Onsager's bound for Ga¹²⁺

In atomic units and in the continuum, 19 electrons around a fixed charge 31 have H = Σ (pᵢ²/2 − 31/rᵢ) + Σ 1/rᵢⱼ, with 171 pairs. Bound the lowest energy E.

Final and intermediate bounds are rounded outwards (lower ones down, upper ones up), with their coefficients rounded in the safe direction. Gaps and percentages come from the printed numbers.

1. Bare shells. The repulsion is positive and can be dropped. The levels −961/(2n²), with 2n² places each, fill as 2, 8, 9, so E ≥ −(961/2)·(2 + 8/4 + 9/9) = −4805/2 ≥ −2403.

2. Screened shells. Let v = δ/(e^(δr) − 1). Lowering the centrifugal 1/r² to v² + δv makes −31v solvable (Eckart), with levels −(31/n − nδ/2)²/2 for all ℓ < n. Once n²δ ≥ 62 a level counts as 0, which is higher. Their filled sum is at least
S = −(31 − δ/2)² − 4(31/2 − δ)² − (9/2)(31/3 − 3δ/2)² = −4805/2 + 589δ/2 − 115δ²/8.
A cloud with potential Q(1/r − v) turns p²/2 − 31/r into Q/31 of the screened operator plus 1 − Q/31 of the bare one, and each is filled separately.

3. Onsager's inequality. The kernel (1 − e^(−μr))/r < 1/r is positive definite, and completing its square about a potential u(r)/r with u(0) = 0 gives Σ 1/rᵢⱼ ≥ Σ u(rᵢ)/rᵢ − ½∫(u′² + u″²/μ²)dr − 19μ/2. For u = Q(1 − rv) the integral term is Q²(δ + δ³/(5μ²))(15 − π²)/36, and (15 − π²)/36 < 1/7. The best μ/δ is near (4Q²/665)^(1/3). Here and below, the rows show the best Q from a scan of integers, and a few others.
Q = 9, μ = 0.79δ: E ≥ (9/31)S − (22/31)·2403 − (81/7 + 81/(35·0.79²) + 19·0.79/2)δ ≥ −2403 + 62.71δ − 4.174δ², at least −2168 for δ = 7.5.
Q = 14, μ = 1.1δ: E ≥ (14/31)S − (17/31)·2403 − (196/7 + 196/(35·1.1²) + 19·1.1/2)δ ≥ −2403 + 89.92δ − 6.492δ², at least −2092 for δ = 6.9.
Q = 19, μ = 1.3δ: E ≥ (19/31)S − (12/31)·2403 − (361/7 + 361/(35·1.3²) + 19·1.3/2)δ ≥ −2403 + 110.4δ − 8.811δ², at least −2058 for δ = 6.3.
Q = 22, μ = 1.4δ: E ≥ (22/31)S − (9/31)·2403 − (484/7 + 484/(35·1.4²) + 19·1.4/2)δ ≥ −2403 + 119.5δ − 10.21δ², at least −2054 for δ = 5.9.

4. A trial state. For this bound, take the filling 1s² 2p⁶ 2s² 3d⁹, which needn't be the atom's own. Average over determinants and drop exchange. By Newton's theorem each pair repels by at most ⟨1/r⟩ of its later member, so each subshell sees a point charge Z* and can be hydrogenic. Within a nodeless one there is a further factor 1 − C(4n, 2n)/16ⁿ, at most 5/8 for 1s, 0.73 for 2p and 0.78 for 3d. Some combination of hydrogenic 1s and 2s is orthogonal to the 1s already chosen, and serves as 2s with energy at most −Z*²/8.
1s²: Z* = 31 − 5/16 = 30.6875, energy −2·30.6875²/2 ≤ −941
2p⁶: Z* = 31 − 2 − 2.5·0.73 = 27.175, energy −6·27.175²/8 ≤ −553
2s²: Z* = 31 − 8 − 0.5 = 22.5, energy −2·22.5²/8 ≤ −126
3d⁹: Z* = 31 − 10 − 4·0.78 = 17.88, energy −9·17.88²/18 ≤ −159
The sum gives E ≤ −1779.

Result: −2054 ≤ E ≤ −1779. Relative to the trial state's total binding, 1779, the gaps are 35.1% (no repulsion) and 15.5% (Onsager). Screening with Q = 22 closes 55.9% of the first gap.

Uncertified slack: at Q = 22 and δ = 5.9 the true one-particle levels are 1s² −418.7, 2s² −67.5, 2p⁶ −65.5, 3s² −14.8, 3p⁶ −13.5, 3d¹ −10.5. They sum to about −1486, against (22/31)S − (9/31)·2403 ≈ −1525, so step 2 loses 39. A numerical mean field with exchange gives −1862, which is 83 below the trial bound. That leaves 153 of the gap 275 to Onsager's step and that estimate's own error.

Second case. Onsager's bound for Sn³¹⁺. 19 electrons around a fixed charge 50 have H = Σ (pᵢ²/2 − 50/rᵢ) + Σ 1/rᵢⱼ, with 171 pairs.

1. Bare shells. The levels −1250/n², with 2n² places each, fill as 2, 8, 9, so E ≥ −1250·(2 + 8/4 + 9/9) = −6250.

2. Screened shells. Their filled sum is at least
S = −(50 − δ/2)² − 4(25 − δ)² − (9/2)(50/3 − 3δ/2)² = −6250 + 475δ − 115δ²/8.

3. Onsager's inequality. The kernel (1 − e^(−μr))/r < 1/r is positive definite, and completing its square about a potential u(r)/r with u(0) = 0 gives Σ 1/rᵢⱼ ≥ Σ u(rᵢ)/rᵢ − ½∫(u′² + u″²/μ²)dr − 19μ/2. The best μ/δ is near (4Q²/665)^(1/3).
Q = 9, μ = 0.79δ: E ≥ (9/50)S − (41/50)·6250 − (81/7 + 81/(35·0.79²) + 19·0.79/2)δ ≥ −6250 + 62.71δ − 2.588δ², at least −5871 for δ = 12.
Q = 14, μ = 1.1δ: E ≥ (7/25)S − (18/25)·6250 − (196/7 + 196/(35·1.1²) + 19·1.1/2)δ ≥ −6250 + 89.92δ − 4.025δ², at least −5748 for δ = 11.
Q = 19, μ = 1.3δ: E ≥ (19/50)S − (31/50)·6250 − (361/7 + 361/(35·1.3²) + 19·1.3/2)δ ≥ −6250 + 110.4δ − 5.463δ², at least −5693 for δ = 10.
Q = 22, μ = 1.4δ: E ≥ (11/25)S − (14/25)·6250 − (484/7 + 484/(35·1.4²) + 19·1.4/2)δ ≥ −6250 + 119.5δ − 6.325δ², at least −5686 for δ = 9.4.

4. A trial state.
1s²: Z* = 50 − 5/16 = 49.6875, energy −2·49.6875²/2 ≤ −2468
2p⁶: Z* = 50 − 2 − 2.5·0.73 = 46.175, energy −6·46.175²/8 ≤ −1599
2s²: Z* = 50 − 8 − 0.5 = 41.5, energy −2·41.5²/8 ≤ −430
3d⁹: Z* = 50 − 10 − 4·0.78 = 36.88, energy −9·36.88²/18 ≤ −680
The sum gives E ≤ −5177.

Result: −5686 ≤ E ≤ −5177. Relative to the trial state's total binding, 5177, the gaps are 20.7% (no repulsion) and 9.8% (Onsager). Screening with Q = 22 closes 52.6% of the first gap.

Uncertified slack: at Q = 22 and δ = 9.4 the true one-particle levels are 1s² −1151.5, 2s² −228.2, 2p⁶ −225.1, 3s² −75.6, 3p⁶ −73.3, 3d¹ −68.5. They sum to about −4769, against (11/25)S − (14/25)·6250 ≈ −4844, so step 2 loses 75. A numerical mean field with exchange gives −5336, which is 159 below the trial bound. That leaves 275 of the gap 509 to Onsager's step and that estimate's own error.

Third case. Onsager's bound for W⁵⁵⁺. 19 electrons around a fixed charge 74 have H = Σ (pᵢ²/2 − 74/rᵢ) + Σ 1/rᵢⱼ, with 171 pairs.

1. Bare shells. The levels −2738/n², with 2n² places each, fill as 2, 8, 9, so E ≥ −2738·(2 + 8/4 + 9/9) = −13690.

2. Screened shells. Their filled sum is at least
S = −(74 − δ/2)² − 4(37 − δ)² − (9/2)(74/3 − 3δ/2)² = −13690 + 703δ − 115δ²/8.

3. Onsager's inequality. The kernel (1 − e^(−μr))/r < 1/r is positive definite, and completing its square about a potential u(r)/r with u(0) = 0 gives Σ 1/rᵢⱼ ≥ Σ u(rᵢ)/rᵢ − ½∫(u′² + u″²/μ²)dr − 19μ/2. The best μ/δ is near (4Q²/665)^(1/3).
Q = 9, μ = 0.79δ: E ≥ (9/74)S − (65/74)·13690 − (81/7 + 81/(35·0.79²) + 19·0.79/2)δ ≥ −13690 + 62.71δ − 1.749δ², at least −13128 for δ = 18.
Q = 14, μ = 1.1δ: E ≥ (7/37)S − (30/37)·13690 − (196/7 + 196/(35·1.1²) + 19·1.1/2)δ ≥ −13690 + 89.92δ − 2.720δ², at least −12948 for δ = 17.
Q = 19, μ = 1.3δ: E ≥ (19/74)S − (55/74)·13690 − (361/7 + 361/(35·1.3²) + 19·1.3/2)δ ≥ −13690 + 110.4δ − 3.691δ², at least −12865 for δ = 15.
Q = 22, μ = 1.4δ: E ≥ (11/37)S − (26/37)·13690 − (484/7 + 484/(35·1.4²) + 19·1.4/2)δ ≥ −13690 + 119.5δ − 4.274δ², at least −12855 for δ = 14.

4. A trial state.
1s²: Z* = 74 − 5/16 = 73.6875, energy −2·73.6875²/2 ≤ −5429
2p⁶: Z* = 74 − 2 − 2.5·0.73 = 70.175, energy −6·70.175²/8 ≤ −3693
2s²: Z* = 74 − 8 − 0.5 = 65.5, energy −2·65.5²/8 ≤ −1072
3d⁹: Z* = 74 − 10 − 4·0.78 = 60.88, energy −9·60.88²/18 ≤ −1853
The sum gives E ≤ −12047.

Result: −12855 ≤ E ≤ −12047. Relative to the trial state's total binding, 12047, the gaps are 13.6% (no repulsion) and 6.7% (Onsager). Screening with Q = 22 closes 50.8% of the first gap.

Uncertified slack: at Q = 22 and δ = 14 the true one-particle levels are 1s² −2591.3, 2s² −559.0, 2p⁶ −554.4, 3s² −209.5, 3p⁶ −206.0, 3d¹ −198.7. They sum to about −11481, against (11/37)S − (26/37)·13690 ≈ −11602, so step 2 loses 121. A numerical mean field with exchange gives −12305, which is 258 below the trial bound. That leaves 429 of the gap 808 to Onsager's step and that estimate's own error.